Weighted clusters for the spin-1 Heisenberg model in a field on a three-coordinated hexagonal net, J = (0.6, 0.2, 1), h = 2.5

Spins 1 sit on an infinite three-coordinated hexagonal net. Its 3D cell has twelve sites (A1 to A12), and A4(0,0,−1) is A4 shifted by (0,0,−1) cells. Each cell's 18 bonds form three symmetry classes:
class 1, J₁ = 0.6: A1–A4(0,0,−1), A2–A3, A5–A12, A6–A7, A8–A11, A9–A10 (making dimers)
class 2, J₂ = 0.2: A1–A2, A3–A4, A5–A6, A7–A12(0,0,−1), A8–A10(−1,0,0), A9–A11(1,0,1) (making dimers)
class 3, J₃ = 1: A1–A5, A2–A8, A3–A7(0,1,1), A4–A9, A6–A11(0,−1,0), A10–A12 (making dimers)
H = Σ J Sᵢ·Sⱼ − h Σ Sᶻᵢ counts each bond once, with h = 2.5 and ħ = 1. Bound the ground-state energy per site, e.

Bounds are rounded outwards (lower ones down, upper ones up), and a tiny safety margin can shift even round values. Unless stated otherwise, gaps and percentages come from the printed numbers.

Let c₁, c₂, c₃ be the means of ⟨S·S⟩ over each class and m that of ⟨Sᶻ⟩ over the sites. Then e = 0.3 c₁ + 0.1 c₂ + 0.5 c₃ − 2.5 m. Let each bond take the field (25/18)|J| from each end. One bond has S·S = −2, −1, 1 at total spin 0, 1, 2, and its lowest levels there are −1.2, −43/30, −16/15 in class 1; −0.4, −43/90, −16/45 in class 2; −2, −43/18, −16/9 in class 3. Term by term, e ≥ −(1/2) × 43/30 − (1/2) × 43/90 − (1/2) × 43/18 = −2.1500.

Any state bounds e from above. These repeat a unit along the given cell vectors, perhaps with commuting or disjoint gates on top, so that interval arithmetic can evaluate them on the infinite lattice.
optimized unit | repeated by | e ≤
twelve unentangled spins | (1,0,0) (0,1,0) (0,0,1) | −1.7680
twelve spins with 18 commuting gates exp(−iθSᶻSᶻ), one a bond, in local axes | (1,0,0) (0,1,0) (0,0,1) | −1.8264
one 10-site, one 8-site and one 6-site cluster | (1,0,0) (0,1,0) (0,0,2) | −1.8376
one 10-site, one 8-site and one 6-site cluster joined by four 3-site gates | (1,1,−1) (1,0,0) (0,1,1) | −1.8474

For Anderson's cluster bound, spread one cell's total couplings, 3.6 for c₁, 1.2 for c₂, 6 for c₃ and −30 for m, over the matching terms in a cluster, to make an operator W. Averaged over its symmetry copies, ⟨W⟩ = 12e in the ground state, so e ≥ λ/12 for its lowest eigenvalue λ. The weights can be tuned, and other terms added with weights that cancel over equivalent places, since neither changes that average. These are five of 37 clusters tried with tuned weights, each the best trade-off of bound and simplicity in its size range, except III, picked as a weaker contrast:
I, A1 with its three neighbours and one further site: A1, A4(0,0,−1), A5, A2, A12
II, A1 with its three neighbours and two further sites: A1, A4(0,0,−1), A5, A2, A12, A9(0,0,−1)
III, a class-3 bond with two of its four neighbours and two further sites: A1, A5, A12, A4(0,0,−1), A3(0,0,−1), A7(0,0,1)
IV, A1 with its three neighbours and three further sites: A1, A4(0,0,−1), A5, A2, A12, A9(0,0,−1), A6
V, a class-3 bond with its four neighbours and two further sites: A1, A5, A12, A4(0,0,−1), A2, A6, A10, A9(0,0,−1)

The table has certified lower bounds on e, with the number of free weights in brackets. The gap is from a row's best bound to the best trial state's energy, relative to that energy's magnitude, 1.8474.
cluster | sites | bonds by class | equal weights | tuned weights | added one- and two-site terms | added three-site terms | gap | seconds
I | 5 | 2+1+1 | −2.5695 | −1.9095 (5) | −1.9075 (23) | −1.9075 (51) | 3.3% | 0.4
II | 6 | 2+1+2 | −2.1479 | −1.8926 (7) | −1.8897 (37) | −1.8894 (93) | 2.3% | 1
III | 6 | 2+2+1 | −2.6218 | −1.9224 (2) | −1.9210 (6) | none free | 4.0% | 0.5
IV | 7 | 2+2+2 | −2.3260 | −1.8887 (9) | −1.8813 (61) | not run | 1.8% | 4
V | 8 | 2+2+3 | −2.1925 | −1.8804 (4) | −1.8786 (20) | not run | 1.7% | 3
On V, tuned weights close 90% of the gap from −2.1925 and added one- and two-site terms 0.52%. The 5 sites of I beat the 6 of III by 0.0135.

Number the sites of IV from 1 to 7. Each row's terms share its weight evenly.
for | terms | equal weight | mean in a ground state of that W | tuned weight
c₁ | 1–2 | 1.8 | −0.846 | 2.4
c₁ | 3–5 | 1.8 | −0.697 | 1.2
c₂ | 1–4 | 0.6 | 0.254 | 0.7
c₂ | 3–7 | 0.6 | −0.237 | 0.5
c₃ | 1–3 | 3 | −1.572 | 4.6
c₃ | 2–6 | 3 | −1.096 | 1.4
m | 1 | −30/7 | 0.370 | −11.1
m | 2 | −30/7 | 0.218 | −5.3
m | 3 | −30/7 | −0.061 | −8.9
m | 4 | −30/7 | 0.994 | −0.7
m | 5 | −30/7 | 0.888 | −1.4
m | 6 | −30/7 | 0.601 | −2
m | 7 | −30/7 | 0.990 | −0.6
Equal weights let m be −0.061 on site 3 but 0.994 on the equivalent site 4. Tuning gives these two terms the weights −8.9 and −0.70, and both means become 0.571 in a mixture of the tuned W's lowest states. For total Sᶻ = 2, 3, 4, 5, 6, W's lowest levels are −22.2534, −22.5349, −22.6719, −22.5894, −21.9620, and no other sector goes below the least of them. With these rounded weights, interval Cholesky factorization proves W ≥ −22.6720, so e ≥ −1.8894. The table's −1.8887 comes from a separate certificate, with the weights tuned to seven decimals.

That optimum still tells apart operators that the lattice makes equivalent. Added terms equalize the sets (a), (b) and (c) in turn, each the best of up to four tried, using eight of the 52 further free weights.
set | added terms | mean just before its turn | weight
(a) | SˣSˣ + SʸSʸ on 2–7 | −0.617 | 0.34
(a) | SˣSˣ + SʸSʸ on 4–5 | −0.722 | −0.34
(b) | (Sᶻ₂)²Sᶻ₄ | 0.356 | 0.46
(b) | (Sᶻ₅)²Sᶻ₇ | 0.266 | −0.46
(c) | (Sᶻ₁)² | 0.644 | 0.59
(c) | (Sᶻ₂)² | 0.638 | 0.06
(c) | (Sᶻ₃)² | 0.633 | −0.1
(c) | (Sᶻ₄)² | 0.607 | −0.12
(c) | (Sᶻ₅)² | 0.657 | 0.13
(c) | (Sᶻ₆)² | 0.612 | −0.44
(c) | (Sᶻ₇)² | 0.621 | −0.12
The 13 earlier weights are now 2.65, 0.95, 0.79, 0.41, 4.05, 1.95, −11.02, −6.87, −7.67, −0.89, −0.84, −2.46, −0.25. With this rounding, W ≥ −22.6075, so e ≥ −1.8840, a gain of 0.0054. With unrounded weights, the three steps bring 36%, 43% and 21% of the gain. The table's −1.8813 comes from a separate certificate, with all 61 free weights tuned to seven decimals.

The best lower bound is the table's entry for V with added one- and two-site terms, whose certificate isn't printed. So −1.8786 ≤ e ≤ −1.8474, which is 0.0794 to 0.1106 below the unentangled state's −1.7680.
uncertified mean | optimum of cluster V | best trial state | difference × coefficient in e
c₁ | −0.3922 | −0.3549 | 0.0112
c₂ | −0.3051 | −0.1267 | 0.0178
c₃ | −0.4972 | −0.4716 | 0.0128
m | 0.5927 | 0.5970 | −0.0108
The last column adds up to 0.0310, which differs from cluster V's gap of 0.0312 owing to rounding.

Retuning cluster IV, without added terms, at other values of h gives these bounds, beside its uncertified means:
h | e ≥ | c₁ | c₂ | c₃ | m
1 | −1.3286 | −1.12 | −0.88 | −1.46 | 0.17
1.5 | −1.4485 | −1.01 | −0.82 | −1.26 | 0.29
2 | −1.6339 | −0.78 | −0.64 | −0.96 | 0.43
3 | −2.2140 | −0.06 | −0.01 | −0.10 | 0.71
3.5 | −2.6143 | 0.43 | 0.43 | 0.43 | 0.86
4.5 | −3.6001 | 1.00 | 1.00 | 1.00 | 1.00
Used as a trial state at another h, the original ground state has energy e + (−m)(h − 2.5), which can't be below that row's bound. Since e ≤ −1.8474, h = 3 gives m ≤ (−2.2140 + 1.8474)/(−0.5) ≤ 0.734 and h = 2 gives m ≥ (−1.6339 + 1.8474)/0.5 ≥ 0.427.